Quenched free energy of a disordered Blume–Capel chain

An infinite chain has spins σ = 0, ±1. A step adds a spin, with weight x^(1 + σσ′) for its bond, times u if it is ±1 or v if it is 0. Steps are independently of type A with (u, v) = (1, 3) or B with (u, v) = (3, 1), with probabilities 3/4 and 1/4, and x = 2 throughout. Bound γ = lim ⟨ln Z⟩/N = −βf per step.

Bounds are rounded outwards (lower ones down, upper ones up), as are the least and greatest ratios below. Gaps come from the printed numbers.

The state is the last spin, ±1 or 0. From the old state (row) to the new (column), the transfer matrices are A = [5 6; 4 6] and B = [15 2; 12 2].

By Jensen, averaging Z itself bounds γ from above: (3/4)A + (1/4)B = [15 10; 12 10]/2 has the characteristic polynomial 2λ² − 25λ + 15 and top eigenvalue (25 + √505)/4 ≈ 11.8681, so γ ≤ 2.4739. Multiplying each type's matrix by some c > 0 only adds ⟨ln c⟩ to γ, but can improve this annealed bound (Morita). Annealing shifts the types' frequencies to 0.656 and 0.344, and c = (3, 2) counters that. It gives [75 58; 60 58]/4, with eigenvalue (133 + √14209)/8 ≈ 31.5252, and subtracting (3/4) ln 3 + (1/4) ln 2 leaves γ ≤ 2.4536. Such weights on runs of 2, 3 and 4 steps give 2.4533436, 2.4533435 and 2.4533435. From below, ln Z is convex in the entries' logarithms, so each entry may be replaced by its geometric mean: [6.5804 4.5590; 5.2643 4.5590] has eigenvalue 10.5718, and γ ≥ 2.3581.

End the product of matrices with the column e = (1, 1), which doesn't change γ. A step M after the k steps W multiplies Z by a weighted mean of the ratios of WMe's components to We's, whatever came earlier. So the mean logarithms of the least and greatest ratio bound γ.
k = 0: Ae = (11, 10): 10 to 11; Be = (17, 14): 14 to 17. So (3/4) ln 10 + (1/4) ln 14 ≤ γ ≤ (3/4) ln 11 + (1/4) ln 17, or 2.386 ≤ γ ≤ 2.507.
k = 1: AAe = (115, 104): 52/5 to 115/11; ABe = (169, 152): 76/5 to 169/11; BAe = (185, 152): 76/7 to 185/17; BBe = (283, 232): 116/7 to 283/17. So (9/16) ln(52/5) + (3/16) ln(76/5) + (3/16) ln(76/7) + (1/16) ln(116/7) ≤ γ ≤ (9/16) ln(115/11) + (3/16) ln(169/11) + (3/16) ln(185/17) + (1/16) ln(283/17), or 2.4501 ≤ γ ≤ 2.4559.
k = 2: AAAe = (1199, 1084): 271/26 to 10.427; AABe = (1757, 1588): 397/26 to 15.279; ABAe = (1837, 1652): 413/38 to 10.870; ABBe = (2807, 2524): 631/38 to 16.610; BAAe = (1933, 1588): 397/38 to 10.449; BABe = (2839, 2332): 583/38 to 15.346; BBAe = (3079, 2524): 631/58 to 10.880; BBBe = (4709, 3860): 965/58 to 16.640. The unrounded ratios give 2.45319 ≤ γ ≤ 2.45346.
k = 3: AAAAe = (12499, 11300): 10.424 to 10.425; AAABe = (18313, 16556): 15.273 to 15.274; AABAe = (19097, 17260): 10.869 to 10.870; AABBe = (29179, 26372): 16.607 to 16.608; ABAAe = (19193, 17260): 10.447 to 10.449; ABABe = (28187, 25348): 15.343 to 15.345; ABBAe = (30539, 27460): 10.879 to 10.880; ABBBe = (46705, 41996): 16.638 to 16.639; BAAAe = (20153, 16556): 10.425 to 10.426; BAABe = (29531, 24260): 15.277 to 15.278; BABAe = (30859, 25348): 10.869 to 10.870; BABBe = (47153, 38732): 16.608 to 16.610; BBAAe = (32171, 26372): 10.448 to 10.449; BBABe = (47249, 38732): 15.345 to 15.346; BBBAe = (51233, 41996): 10.879 to 10.880; BBBBe = (78355, 64228): 16.639 to 16.640. The unrounded ratios give 2.453336 ≤ γ ≤ 2.453349.

Gaps are relative to the plain annealed bound's excess over the last row's midpoint, 0.0206.
k | sequences | γ ≥ | γ ≤ | gap | time
3 | 16 | 2.453336 | 2.453349 | 0.063% | <0.01 s
4 | 32 | 2.45334312 | 2.45334373 | 0.0030% | <0.01 s
5 | 64 | 2.453343444 | 2.453343473 | 0.00014% | <0.01 s

The periodic chain AABA = [8555 10542; 7732 9528] grows at 2.4507 per step, below γ. Long pure stretches, with eigenvalues (11 + √97)/2 and (17 + √265)/2, give 2.4611, above γ.